A one-dimensional mixture of three Bose gases with contact repulsion

Spinless particles fill an infinite line, with ħ = 1, total density 1 and pair potentials λc δ(x − x′). We bound the ground-state energy per particle, E, at λ = 0.02, 0.1, 0.5 and 10.

Species | Density | Mass | c with A | c with B | c with C
A (boson) | 0.3 | 1 | 3 | 3 | 2
B (boson) | 0.5 | 5 | 3 | 4 | 3
C (boson) | 0.2 | 1 | 2 | 3 | 4

Bounds on E and e(γ) are rounded outwards (lower ones down, upper ones up). Gaps come from the printed numbers.

A Lieb–Liniger gas of density n, inverse mass μ and coupling g has the energy density μn³e(γ)/2, with γ = g/(μn). Here e rises from γ at weak coupling to π²/3, and is enclosed from its integral equation, at the unrounded γ. The lowest state of any symmetry is bosonic, so this is a lower bound for any set of species that share μ and g. Split H into such pieces, where the μ's of those that hold a species add to at most its 1/mass, and the g's of those that hold a pair to at most its λc. The pieces' energies add to a lower bound.

λ | Piece | n | μ | g | γ | e(γ) ≥ | Energy
0.02 | ABC | 1 | 0.12 | 0.04 | 0.333 | 0.2588 | 0.015528
0.02 | AB | 0.8 | 0.045 | 0.02 | 0.556 | 0.3995 | 0.004602
0.02 | BC | 0.7 | 0.035 | 0.02 | 0.816 | 0.5457 | 0.003276
0.02 | C | 0.2 | 0.845 | 0.02 | 0.118 | 0.1019 | 0.000344
So E ≥ 0.02375.
0.1 | ABC | 1 | 0.12 | 0.2 | 1.67 | 0.9283 | 0.05570
0.1 | AB | 0.8 | 0.044 | 0.1 | 2.84 | 1.309 | 0.01474
0.1 | BC | 0.7 | 0.035 | 0.1 | 4.08 | 1.601 | 0.00961
0.1 | C | 0.2 | 0.845 | 0.1 | 0.592 | 0.4209 | 0.00142
So E ≥ 0.0814.
0.5 | ABC | 1 | 0.199 | 1 | 5.03 | 1.772 | 0.1763
0.5 | AB | 0.8 | 0.001 | 0.014 | 17.5 | 2.656 | 0.0007
0.5 | A | 0.3 | 0.8 | 0.486 | 2.03 | 1.058 | 0.0114
0.5 | C | 0.2 | 0.801 | 1 | 6.24 | 1.950 | 0.0062
So E ≥ 0.194. Unused coupling: AB 0.486, BB 0.986, BC 0.5.
10 | ABC | 1 | 0.2 | 10 | 50.0 | 3.042 | 0.3042
10 | AC | 0.5 | 0.8 | 9.6 | 24.0 | 2.806 | 0.1403
So E ≥ 0.444. Unused coupling: AA 10.4, AB 20, AC 0.4, BB 30, BC 20, CC 20.4.

From above, a group of species shares one Lieb–Liniger wavefunction, with μ averaged over its particles and g over its pairs. Groups that overlap are independent, and add the mean field λc n n′ for each two of their species. Separate domains divide the line; n is then the density inside one, and its energy is weighted by its share.

λ | Group | Domain (share) | n | μ | g | γ | e(γ) ≤ | Energy
0.02 | AC | 1 (0.46) | 25/23 | 1 | 0.0536 | 0.0493 | 0.04483 | 0.013241
0.02 | B | 2 (0.54) | 25/27 | 0.2 | 0.08 | 0.432 | 0.3235 | 0.013867
So E ≤ 0.02711.
0.1 | AC | 1 (0.48) | 25/24 | 1 | 0.268 | 0.257 | 0.2062 | 0.05594
0.1 | B | 2 (0.52) | 25/26 | 0.2 | 0.4 | 2.08 | 1.078 | 0.04983
So E ≤ 0.1058.
0.5 | AC | 1 (0.53) | 50/53 | 1 | 1.34 | 1.42 | 0.8295 | 0.1846
0.5 | B | 2 (0.47) | 50/47 | 0.2 | 2 | 9.40 | 2.267 | 0.1283
So E ≤ 0.313.
10 | AC | 1 (0.62) | 25/31 | 1 | 26.8 | 33.2 | 2.929 | 0.4762
10 | B | 2 (0.38) | 25/19 | 0.2 | 40 | 152 | 3.205 | 0.2774
So E ≤ 0.754.

Method | λ = 0.02 | λ = 0.1 | λ = 0.5 | λ = 10
E ≥, pieces of one species (0.02 s per λ) | 0.01014 | 0.0326 | 0.067 | 0.096
E ≥, pieces of up to two species (0.05 s) | 0.01915 | 0.0660 | 0.157 | 0.313
E ≥, pieces of up to three species (0.06 s) | 0.02375 | 0.0814 | 0.194 | 0.444
E ≤, all independent | 0.02755 | 0.1197 | 0.503 | 8.797
E ≤, one group | 0.02755 | 0.1150 | 0.377 | 0.917
E ≤, all apart | 0.03024 | 0.1179 | 0.344 | 0.765
E ≤, best grouping | 0.02711 | 0.1058 | 0.313 | 0.754
best gap/upper bound | 12% | 23% | 38% | 41%